Weighted clusters for a compass-type model on the J₁–J₂ diamond lattice, K = (1, 0.2, 1)

Spins 1/2 with Pauli matrices σ = (X, Y, Z) sit on the infinite J₁–J₂ diamond lattice. Its 3D cell has two sites (A1, A2), and A2(1,0,0) is A2 shifted by (1,0,0) cells. Each cell's 16 bonds form three symmetry classes:
class 1, K₁ = 1: x-bonds A1–A2, A1–A2(1,0,0), A1–A2(0,1,0), A1–A2(0,0,−1) (first neighbours, making a connected net)
class 2, K₂ = 0.2: y-bonds A1–A1(1,0,0), A1–A1(0,1,0), A1–A1(1,0,1), A1–A1(0,1,1), A2–A2(1,0,0), A2–A2(0,1,0), A2–A2(1,0,1), A2–A2(0,1,1) (second neighbours, making separate nets)
class 3, K₃ = 1: x-bonds A1–A1(0,0,1), A1–A1(1,−1,0), A2–A2(0,0,1), A2–A2(1,−1,0) (second neighbours, making sheets)
H = Σ K σᵞᵢσᵞⱼ counts each bond once. Here γ is the bond's own axis. Bound the ground-state energy per site, e.

Bounds are rounded outwards (lower ones down, upper ones up). Gaps and percentages come from the printed numbers.

Let k₁, k₂, k₃ be the means of ⟨σᵞσᵞ⟩ over each class. Then e = 2k₁ + 0.8 k₂ + 2k₃. A site's half of its bonds splits by axis into anticommuting sums, with norms (4, 0.8) at A1. Their squares add, so e ≥ −√(4² + 0.8²) ≥ −4.0793.

Any state bounds e from above. These repeat a unit along the given cell vectors, perhaps with commuting or disjoint gates on top, so that interval arithmetic can evaluate them on the infinite lattice.
optimized unit | repeated by | e ≤
four unentangled spins | (1,0,0) (1,−1,1) (0,1,1) | −2 + 10⁻⁶
four spins with 32 commuting gates exp(−iθSᶻSᶻ), one a bond, in local axes | (1,0,0) (1,−1,1) (0,1,1) | −2.0100
one 12-site cluster | (2,−2,0) (1,1,1) (1,0,2) | −2.0025
one 12-site cluster joined by three 4-site gates | (2,−2,0) (1,1,1) (1,0,2) | −2.0028

For Anderson's cluster bound, spread one cell's total couplings, 4 for k₁, 1.6 for k₂ and 4 for k₃, over the matching terms in a cluster, to make an operator W. Averaged over its symmetry copies, ⟨W⟩ = 2e in the ground state, so e ≥ λ/2 for its lowest eigenvalue λ. The weights can be tuned, and other terms added with weights that cancel over equivalent places, since neither changes that average. These are five of 38 clusters tried with tuned weights, each the best trade-off of bound and simplicity in its size range, except IV, picked as a weaker contrast:
I, a tetrahedron with two of its 34 neighbours: A1, A2, A1(0,−1,0), A1(0,0,1), A1(−1,0,0), A1(1,0,1)
II, a tetrahedron with four of its 34 neighbours: A1, A2, A1(0,−1,0), A1(0,0,1), A1(−1,0,0), A1(1,0,1), A1(1,−1,0), A1(1,−1,1)
III, a triangle with eight of its 30 neighbours: A1, A2, A1(0,0,1), A1(1,0,1), A1(0,1,1), A2(0,0,1), A2(0,0,−1), A2(1,0,0), A2(0,1,0), A2(1,0,1), A2(0,1,1)
IV, A1 with four of its 16 neighbours and six further sites: A1, A2, A2(1,0,0), A2(0,1,0), A2(0,0,−1), A2(1,1,0), A2(−1,0,−1), A2(0,−1,−1), A2(1,1,1), A1(1,1,1), A1(−1,−1,−1)
V, a tetrahedron with ten of its 34 neighbours: A1, A1(1,0,0), A1(0,1,0), A1(0,0,−1), A2(0,0,−1), A2(1,1,0), A2(1,0,0), A2(0,1,0), A2(1,0,−1), A2(0,1,−1), A2, A2(2,0,0), A2(0,2,0), A2(0,0,−2)

The table has certified lower bounds on e, with the number of free weights in brackets. The gap is from a row's best bound to the best trial state's energy, relative to that energy's magnitude, 2.0100.
cluster | sites | bonds by class | equal weights | tuned weights | added pair terms | added four-site terms | gap | seconds
I | 6 | 4+6+2 | −2.1337 | −2.1242 (5) | −2.1226 (15) | −2.1223 (57) | 5.6% | 0.4
II | 8 | 4+10+5 | −2.2688 | −2.0634 (9) | −2.0411 (27) | not run | 1.5% | 0.7
III | 11 | 12+12+8 | −2.0947 | −2.0375 (9) | −2.0351 (30) | not run | 1.2% | 5
IV | 11 | 8+12+4 | −2.1257 | −2.1051 (3) | −2.1035 (15) | not run | 4.7% | 1
V | 14 | 16+20+10 | −2.0555 | −2.0268 (6) | −2.0260 (18) | not run | 0.80% | 22
On V, tuned weights close 63% of the gap from −2.0555 and added pair terms 1.8%. The 8 sites of II beat the 11 of IV by 0.0624.

Number the sites of III from 1 to 11. Each row's terms share its weight evenly.
for | terms | equal weight | mean in a ground state of that W | tuned weight
k₁ | 1–2, 2–3 | 2/3 | −0.001 | 1.49
k₁ | 1–7, 3–6 | 2/3 | −0.023 | 1.47
k₁ | 1–8, 1–9, 3–10, 3–11 | 4/3 | −0.010 | 0.59
k₁ | 4–8, 4–10, 5–9, 5–11 | 4/3 | −0.013 | 0.45
k₂ | 1–4, 1–5, 3–4, 3–5 | 8/15 | −0.463 | 0
k₂ | 2–8, 2–9, 2–10, 2–11 | 8/15 | −0.105 | 1.06
k₂ | 6–10, 6–11, 7–8, 7–9 | 8/15 | −0.143 | 0.54
k₃ | 1–3 | 0.5 | −0.884 | 0.01
k₃ | 2–6, 2–7 | 1 | −0.953 | 2.76
k₃ | 4–5 | 0.5 | −0.884 | 0
k₃ | 8–9, 10–11 | 1 | −0.966 | 0.58
k₃ | 8–10, 9–11 | 1 | −0.960 | 0.65
Equal weights let k₂ be −0.463 on 1–4 but −0.105 on the equivalent 2–8. Tuning gives these two terms the weights 0 and 0.27, and both means become −0.112 in a mixture of the tuned W's lowest states. With these rounded weights, interval Cholesky factorization proves W ≥ −4.0751, so e ≥ −2.0376. The table's −2.0375 comes from a separate certificate, with the weights tuned to seven decimals.

That optimum still tells apart operators that the lattice makes equivalent. Added terms equalize the set below, the best of up to four tried, using four of the 21 further free weights.
added terms | mean beforehand | weight
Y₁Y₃ | −0.189 | 0
Y₂Y₆, Y₂Y₇ | 0.069 | −0.0896
Y₄Y₅ | −0.190 | 0
Y₈Y₉, Y₁₀Y₁₁ | 0.143 | 0.0571
Y₈Y₁₀, Y₉Y₁₁ | 0.129 | 0.0325
The twelve earlier weights are now 1.5516, 1.528, 0.6302, 0.2902, 0.0001, 1.1207, 0.4792, 0.0064, 3.25, 0.0004, 0.4767, 0.2665. With this rounding, W ≥ −4.0712, so e ≥ −2.0356, a gain of 0.002. The table's −2.0351 comes from a separate certificate, with all 30 free weights tuned to seven decimals.

The best lower bound is the table's entry for V with added pair terms, whose certificate isn't printed. So −2.0260 ≤ e ≤ −2.0100, which is 0.0100 to 0.0260 below the unentangled state's −2.
uncertified mean | optimum of cluster V | best trial state | difference × coefficient in e
k₁ | −0.0045 | 0.0000 | 0.0090
k₂ | −0.0762 | −0.0253 | 0.0407
k₃ | −0.9781 | −0.9949 | −0.0336
The last column adds up to 0.0161, which differs from cluster V's gap of 0.0160 owing to rounding.

Retuning cluster III, without added terms, at other values of K₃ gives these bounds, beside its uncertified means:
K₃ | e ≥ | k₁ | k₂ | k₃
0.25 | −1.5386 | −0.96 | −0.12 | 0.95
0.5 | −1.3432 | −0.28 | −0.59 | −0.30
0.75 | −1.5809 | −0.09 | −0.33 | −0.76
1.25 | −2.5268 | −0.002 | −0.07 | −0.99
1.5 | −3.0211 | −0.001 | −0.06 | −0.99
2 | −4.0150 | −0.0004 | −0.04 | −1.00
Used as a trial state at another K₃, the original ground state has energy e + (2k₃)(K₃ − 1), which can't be below that row's bound. Since e ≤ −2.0100, K₃ = 0.75 gives k₃ ≤ (−1.5809 + 2.0100)/(−0.5) ≤ −0.858.